Borromean windows of AAAAB and its parts, in Morse wells

Particles move in the three-dimensional continuum at zero total momentum, with H = Σkᵢpᵢ² + gΣxᵢⱼ v(rᵢⱼ), p = −i∇ and v(r) = 3 exp(−2r) − exp(−r). Here k = ħ²/2m is 1 for A and 1/3 for B, and x is 0 for AA and 1 for AB. Like particles are bosons. For AAB, AAAB and AAAAB, numbered as written, bound the critical g above which H has negative spectrum. Which can be bound while none of their parts is?

Bounds are rounded outwards (lower ones down, upper ones up). The table's ratios come from the printed bounds, and are also rounded outwards.

Counting nodes at zero energy shows that p² + gv first binds at g₀ ∈ [3.1332, 3.1333]. So a pair binds at g₀(kᵢ + kⱼ)/x, which is in [4.177, 4.178] for AB.
If the kinetic energy T is at least Σaᵢⱼpᵢⱼ², with each pᵢⱼ conjugate to rᵢⱼ, then H ≥ 0 for g ≤ g₀ min(a/x). The naive shares (kᵢ + kⱼ)/(number of bodies − 1) drop each pair's overall motion, and Hall and Post's (kᵢ + kⱼ)(mᵢ + mⱼ)/Σm do not. Better still, take a simplex with squared edges Dᵢⱼ, put (Dⱼₗ − Dᵢₗ)/2Dᵢⱼ of each spectator's pₗ into pᵢⱼ, match T whenever pᵢ = −pⱼ and the rest vanish, and tune D until a is nearly proportional to x. Shares and their equations are exact rationals, used unrounded, and decimals of a/x are rounded down. In the other direction, a trial state has negative energy above g = ⟨T⟩/⟨−Σxv⟩.

AAB. For AB, the naive a/x = 2/3 gives 2.088, and Hall and Post's 16/15 gives 3.342. Edges D₁₂ = 61 and D₁₃ = 35 give p₁₂ = (p₁ − p₂)/2 and p₁₃ = (p₁ − p₃)/2 − (13/35)p₂. Matching needs
a₁₂ + 1.5188 a₁₃ ≈ 2
(1/4) a₁₂ + 1.0165 a₁₃ ≈ 1.333
so T ≈ 0.01260 p₁₂² + 1.309 (p₁₃² + p₂₃²). Now a/x ≥ 1.308, and nothing binds up to 4.098.

AAAB. For AB, the naive a/x = 4/9 gives 1.392, and Hall and Post's 8/9 gives 2.785. Edges D₁₂ = 65 and D₁₄ = 37 give p₁₂ = (p₁ − p₂)/2 and p₁₄ = (p₁ − p₄)/2 − (14/37)(p₂ + p₃). Matching needs
(3/2) a₁₂ + 1.5431 a₁₄ ≈ 2
(1/2) a₁₂ + 1.0296 a₁₄ ≈ 1.333
so T ≈ 0.002205 (p₁₂² + p₁₃² + p₂₃²) + 1.294 (p₁₄² + p₂₄² + p₃₄²). Now a/x ≥ 1.293, and nothing binds up to 4.051.

AAAAB. For AB, the naive a/x = 1/3 gives 1.044, and Hall and Post's 16/21 gives 2.387. Edges D₁₂ = 53 and D₁₅ = 30 give p₁₂ = (p₁ − p₂)/2 and p₁₅ = (p₁ − p₅)/2 − (23/60)(p₂ + p₃ + p₄). Matching needs
2 a₁₂ + 1.5606 a₁₅ ≈ 2
(3/4) a₁₂ + 1.0408 a₁₅ ≈ 1.333
so T ≈ 0.001016 (p₁₂² + p₁₃² + p₁₄² + p₂₃² + p₂₄² + p₃₄²) + 1.280 (p₁₅² + p₂₅² + p₃₅² + p₄₅²). Now a/x ≥ 1.280, and nothing binds up to 4.010.

Sums of correlated Gaussians (their number and time in brackets) give upper bounds. A cluster also has negative spectrum once any part of it does, which gives the better upper bound 4.178 for AAB (from AB), 4.178 for AAAB (from AB) and 4.178 for AAAAB (from AB). The last column is the critical g relative to the g at which one of the cluster's pairs first binds, so it is at most 1.
cluster | critical g ≥ | ≤, small basis | ≤, large basis | ratio
AAB | 4.098 | 4.192 (8, 0.2 s) | 4.183 (32, 2.1 s) | [0.980, 1.000]
AAAB | 4.051 | 4.344 (6, 0.3 s) | 4.184 (28, 5.9 s) | [0.969, 1.000]
AAAAB | 4.010 | 4.419 (6, 1.6 s) | 4.186 (28, 35 s) | [0.959, 1.000]
For AAB no window below the pair's 4.177 is proved. For AAAB no window below the pair's 4.177 is proved. For AAAAB no window below the pair's 4.177 is proved.